Stretching zero-point energy of cyanamide

Consider the 4 bonds of cyanamide (SMILES N#CN), leaving out all other motion: 1 is C–N (1.164 Å, a = 2.19 Å⁻¹); 2 is C–N (1.341 Å, a = 1.99 Å⁻¹); 3 and 4 are N–H (1.016 Å, a = 2.14 Å⁻¹). With Δrᵢ a bond's extension and aᵢ its Morse parameter, let xᵢ = aᵢΔrᵢ ∈ ℝ, pᵢ = −i∂/∂xᵢ and yᵢ = 1 − exp(−xᵢ). Wilson's kinetic matrix and B3LYP/def2-SVP force constants, rounded and without couplings under 0.4%, give symmetric matrices g and f. In cm⁻¹, H = p·gp + y·fy, with

p·gp = 12.5p₁² + 10.3p₂² + 82.1(p₃² + p₄²) − 12p₁p₂ − 4.5(p₂p₃ + p₂p₄) − 4.4p₃p₄,
y·fy = 101000y₁² + 52600y₂² + 39700(y₃² + y₄²) + 5300y₁y₂ − 1000(y₁y₃ + y₁y₄) + 1500(y₂y₃ + y₂y₄).

Bound its lowest eigenvalue E. All claims are about this model, not about experiment.

Bounds, including any figure marked "at least", are rounded outwards (lower ones down, upper ones up); within lower bounds, ε and d·η/2 are rounded up, and the bonds' energies down, while the full N is shrunk slightly. The percentages below come from the printed numbers.

Uncoupled, each bond would be a Morse oscillator with energy √(gᵢᵢfᵢᵢ) − gᵢᵢ/4, in all 1120.485 + 733.482 + 2·1784.848 = 5423.663. Since |2gᵢⱼpᵢpⱼ| ≤ ε(gᵢᵢpᵢ² + gⱼⱼpⱼ²) for ε = |gᵢⱼ|/√(gᵢᵢgⱼⱼ), and likewise for f, paying for the cross terms leaves the shares (0.471, 0.315, 0.895, 0.895) of the gᵢᵢ and (0.947, 0.929, 0.975, 0.975) of the fᵢᵢ. So E ≥ 748.94 + 397.36 + 2·1668.1 = 4482.5, and with one quantum in bond 2 the next level is at least 5272.36.

Completing a square with any vector field F(x) gives p·gp ≥ div F − F·g⁻¹F. Take F = N(y − η) for a matrix N with diagonal d, so that div F = Σdᵢ(1 − yᵢ), and put η = f⁻¹d/2. What remains is a quadratic form, and

E ≥ tr N − d·η/2 whenever f − Nᵀg⁻¹N ⪰ 0.

For N = diag(787.9, 409.8, 1719.1, 1719.1) that matrix has the pivots 31700, 18700, 2320, 8.16, and E ≥ 4635.9 − 39.43. The choice N = √(gf) makes the matrix vanish. Its trace is half the sum of the harmonic frequencies 1164.0, 2389.0, 3562.1, 3658.8, which before their rounding is at least 5386.98. It has d = (1093.03, 684.99, 1804.48, 1804.48) and η = (0.00549, 0.00559, 0.0227, 0.0227), whose unrounded values give d·η/2 ≤ 45.86. A rounded version that passes the test exactly is N = [1093.02, −159.02, −5.55, −5.55; −324.9, 684.98, −32.62, −32.62; −18.8, −24.92, 1804.46, −24.92; −18.8, −24.92, −24.92, 1804.46], which gives 5341.06.

From above, take the product of exp(−bᵢ(1 − mᵢ)xᵢ + bᵢyᵢ), with b = (89.89, 71.46, 21.99, 21.99) and means ⟨y⟩ = m = (0.00563, 0.00607, 0.0227, 0.0227). Its energy is 2688.83 (kinetic) + 2688.82 (variances) + 46.39 (m·fm). Ritz's method multiplies it by polynomials in y. Each distance below is to the best opposite bound, 5341.12 or 5341.34, relative to the anharmonic correction 45.86.

method | bound | distance | time
N diagonal | ≥ 4596.47 | 1620% | 30 ms
N on bonds that meet (12 entries) | ≥ 5332.2 | 20% | 20 ms
N full (16 entries) | ≥ 5341.12 | 0.48% | 4 ms
degree 0 (1 function) | ≤ 5424.1 | 181% | 30 ms
degree 2 (15 functions) | ≤ 5346.0 | 11% | 30 ms
degree 4 (70 functions) | ≤ 5341.64 | 1.1% | 30 ms
degree 6 (210 functions) | ≤ 5341.36 | 0.52% | 40 ms
degree 8 (495 functions) | ≤ 5341.34 | 0.48% | 40 ms

Temple's inequality cannot start, since 5272.36 is 69.0 below the trial energy. So 5341.12 ≤ E ≤ 5341.34 for cyanamide, and the uncoupled value is too high by at least 82.

Forcing some entries of N to zero, and maximizing its trace again, shows what the 4 kinds of pair with the largest |NᵢⱼNⱼᵢ| are worth; the loss is the fall in the lower bound. Couplings are relative to the geometric mean of the diagonal, and the correlation of the y's is the Ritz state's.

pairs | bonds | in g | in f | correlation | loss
(1,2) | C–N, C–N | −0.529 | 0.036 | −0.297 | 470
(2,3) (2,4) | C–N, N–H | −0.077 | 0.016 | −0.046 | 63
(3,4) | N–H, N–H | −0.027 | 0 | −0.013 | 48
(1,3) (1,4) | C–N, N–H | 0 | −0.008 | 0.003 | 8.9

For other masses, recalculate the full N, and the Ritz value at degree 8 with b and m adapted to the new g. A deuteron on bond 3 makes g₃₃ = 43.83 and 4862.65 ≤ E ≤ 4862.87.

Gaps and ratios use the printed bounds unless stated. Intermediate decimals and uncertified values are each rounded from full precision. The final lower bound is that of the full N, kept to eight decimals. The rounded N that is printed proves less.